Critical couplings of the tail 1/r⁴ + 4/r⁶ outside a hard core, from Birman–Schwinger traces

In the continuum in three dimensions, H = −∇² − g v(r) (ħ = 1, mass ½), with v(r) = 1/r⁴ + 4/r⁶ outside a hard core at r = 1, where the wavefunction vanishes. Bound states with ℓ = 0 appear at couplings g₁ < g₂ < …. Bound the first two from the sums Tₙ = Σⱼ gⱼ⁻ⁿ, then repeat for ℓ = 1 and for ℓ = 2.

Bounds are rounded outwards (lower ones down, upper ones up). Percentages come from the printed numbers.

At zero energy the decaying radial function is f/r, with f″ = −g v f and f(∞) = 1. It fits the core when the Jost function D(g) = f(1) vanishes. In f = Σ(−g)ⁿfₙ, with f₀ = 1, the step from v fₙ to fₙ₊₁ turns r^(−p) into r^(2−p)/((p − 2)(p − 1)). With D = Σ(−g)ⁿdₙ:

v f₀ = 1/r⁴ + 4/r⁶
f₁ = 1/(6r²) + 1/(5r⁴)
d₁ = 1/6 + 1/5 = 11/30 ≈ 0.3666667
v f₁ = 1/(6r⁶) + 13/(15r⁸) + 4/(5r¹⁰)
f₂ = 1/(120r⁴) + 13/(630r⁶) + 1/(90r⁸)
d₂ = 1/120 + 13/630 + 1/90 = 101/2520 ≈ 0.04007937
v f₂ = 1/(120r⁸) + 17/(315r¹⁰) + 59/(630r¹²) + 2/(45r¹⁴)
f₃ = 1/(5040r⁶) + 17/(22680r⁸) + 59/(69300r¹⁰) + 1/(3510r¹²)
d₃ = 1/5040 + 17/22680 + 59/69300 + 1/3510 = 67597/32432400 ≈ 0.002084243
d₄ ≈ 0.00006322485, d₅ ≈ 1.255566×10⁻⁶, d₆ ≈ 1.758487×10⁻⁸

Decimals are shown rounded, and later steps use unrounded values. D is the determinant Π(1 − g/gⱼ) of a positive kernel, so T₁ = d₁, T₂ = d₁T₁ − 2d₂, and so on by Newton's identities:

T₂ = 121/900 − 101/1260 = 19/350 ≈ 0.05428571
T₃ = 209/10500 − 1111/75600 + 67597/10810800 = 38722/3378375 ≈ 0.01146172
T₄ = 19361/4606875 − 1919/882000 + 67597/88452000 − 29281619/115783668000 ≈ 0.002538218
T₅ ≈ 0.0005675413, T₆ ≈ 0.0001271800

Positivity means Tₙ^(−1/n) < g₁ < Tₙ₋₁/Tₙ. By Bonferroni's inequalities, the first zero of D cut off at order n is a lower bound for odd n and an upper one for even n. A validated node count gives 4.4594320 < g₁ < 4.4594321, and brackets give each printed bound's relative error, from the middle of that interval.

n | Tₙ^(−1/n) | Tₙ₋₁/Tₙ | zero at order n
1 | 2.72 (39%) | none | 2.72 (39%)
2 | 4.29 (3.8%) | 6.76 (52%) | none
3 | 4.435 (0.55%) | 4.74 (6.3%) | 4.29 (3.8%)
4 | 4.4552 (0.095%) | 4.516 (1.3%) | 4.479 (0.44%)
5 | 4.45862 (0.018%) | 4.473 (0.30%) | 4.4582 (0.028%)
6 | 4.45926 (0.0039%) | 4.4626 (0.071%) | 4.459487 (0.0012%)

Four traces also define a 2×2 Ritz problem, (T₁ − gT₂)(T₃ − gT₄) = (T₂ − gT₃)², or g² − 48.06454g + 195.6557 = 0. Its roots G₁ ≈ 4.49015 and G₂ ≈ 43.574 give g₁ ≤ 4.491, 1.8 times closer than T₃/T₄, and g₂ ≤ 43.6. Taking G₂⁻⁴ ≈ 2.77×10⁻⁷ out of T₄ raises that trace's bound from 4.45520 to g₁ ≥ 4.45532, which removes 2.8% of its error. Taking G₁⁻² ≈ 0.049600 out of T₂ gives g₂ ≥ 14.6, which is 20% below the node count's g₂ ≈ 18.156.

For ℓ = 1, the divisor is (p − 2)(p + 1):
v f₀ = 1/r⁴ + 4/r⁶
f₁ = 1/(10r²) + 1/(7r⁴)
d₁ = 1/10 + 1/7 = 17/70 ≈ 0.2428571
v f₁ = 1/(10r⁶) + 19/(35r⁸) + 4/(7r¹⁰)
f₂ = 1/(280r⁴) + 19/(1890r⁶) + 1/(154r⁸)
d₂ = 1/280 + 19/1890 + 1/154 = 239/11880 ≈ 0.02011785
v f₂ = 1/(280r⁸) + 23/(945r¹⁰) + 971/(20790r¹²) + 2/(77r¹⁴)
f₃ = 1/(15120r⁶) + 23/(83160r⁸) + 971/(2702700r¹⁰) + 1/(6930r¹²)
d₃ = 1/15120 + 23/83160 + 971/2702700 + 1/6930 = 1307/1544400 ≈ 0.0008462833
d₄ ≈ 0.00002159928
T₂ = 289/4900 − 239/5940 = 13639/727650 ≈ 0.01874390
T₃ = 231863/50935500 − 4063/831600 + 1307/514800 = 11062/5016375 ≈ 0.002205178
T₄ ≈ 0.0005355432 − 0.0003770869 + 0.0002055260 − 0.00008639711 ≈ 0.0002775852
Then g² − 76.65622g + 541.4436 = 0, so 7.747 ≤ g₁ ≤ 7.88 and, from T₂, 19.5 ≤ g₂ ≤ 68.8.

For ℓ = 2, the divisor is (p − 2)(p + 3):
v f₀ = 1/r⁴ + 4/r⁶
f₁ = 1/(14r²) + 1/(9r⁴)
d₁ = 1/14 + 1/9 = 23/126 ≈ 0.1825397
v f₁ = 1/(14r⁶) + 25/(63r⁸) + 4/(9r¹⁰)
f₂ = 1/(504r⁴) + 25/(4158r⁶) + 1/(234r⁸)
d₂ = 1/504 + 25/4158 + 1/234 = 379/30888 ≈ 0.01227014
v f₂ = 1/(504r⁸) + 29/(2079r¹⁰) + 1531/(54054r¹²) + 2/(117r¹⁴)
f₃ = 1/(33264r⁶) + 29/(216216r⁸) + 1531/(8108100r¹⁰) + 1/(11934r¹²)
d₃ = 1/33264 + 29/216216 + 1531/8108100 + 1/11934 = 240833/551350800 ≈ 0.0004368054
d₄ ≈ 9.692425×10⁻⁶
T₂ = 529/15876 − 379/15444 = 9967/1135134 ≈ 0.008780461
T₃ = 229241/143026884 − 8717/3891888 + 240833/183783600 = 787198/1168969725 ≈ 0.0006734118
T₄ ≈ 0.000122924375 − 0.000107737464 + 0.000079734317 − 0.000038769701 ≈ 0.00005615153
Then g² − 109.6511g + 1158.649 = 0, so 11.552 ≤ g₁ ≤ 11.85 and, from T₂, 24.5 ≤ g₂ ≤ 97.9.

In these two cases node counts give g₁ ≈ 7.7649 and 11.599, and g₂ ≈ 25.515 and 33.170, so g₂/g₁ goes from 4.07 to 3.29 and 2.86. Bargmann's 1/T₁ now falls short of g₁ by 47% and 53%, and T₂^(−1/2) by 5.9% and 8.0%. Since 11.85 < 14.6, the first ℓ = 2 level binds before the second ℓ = 0 level.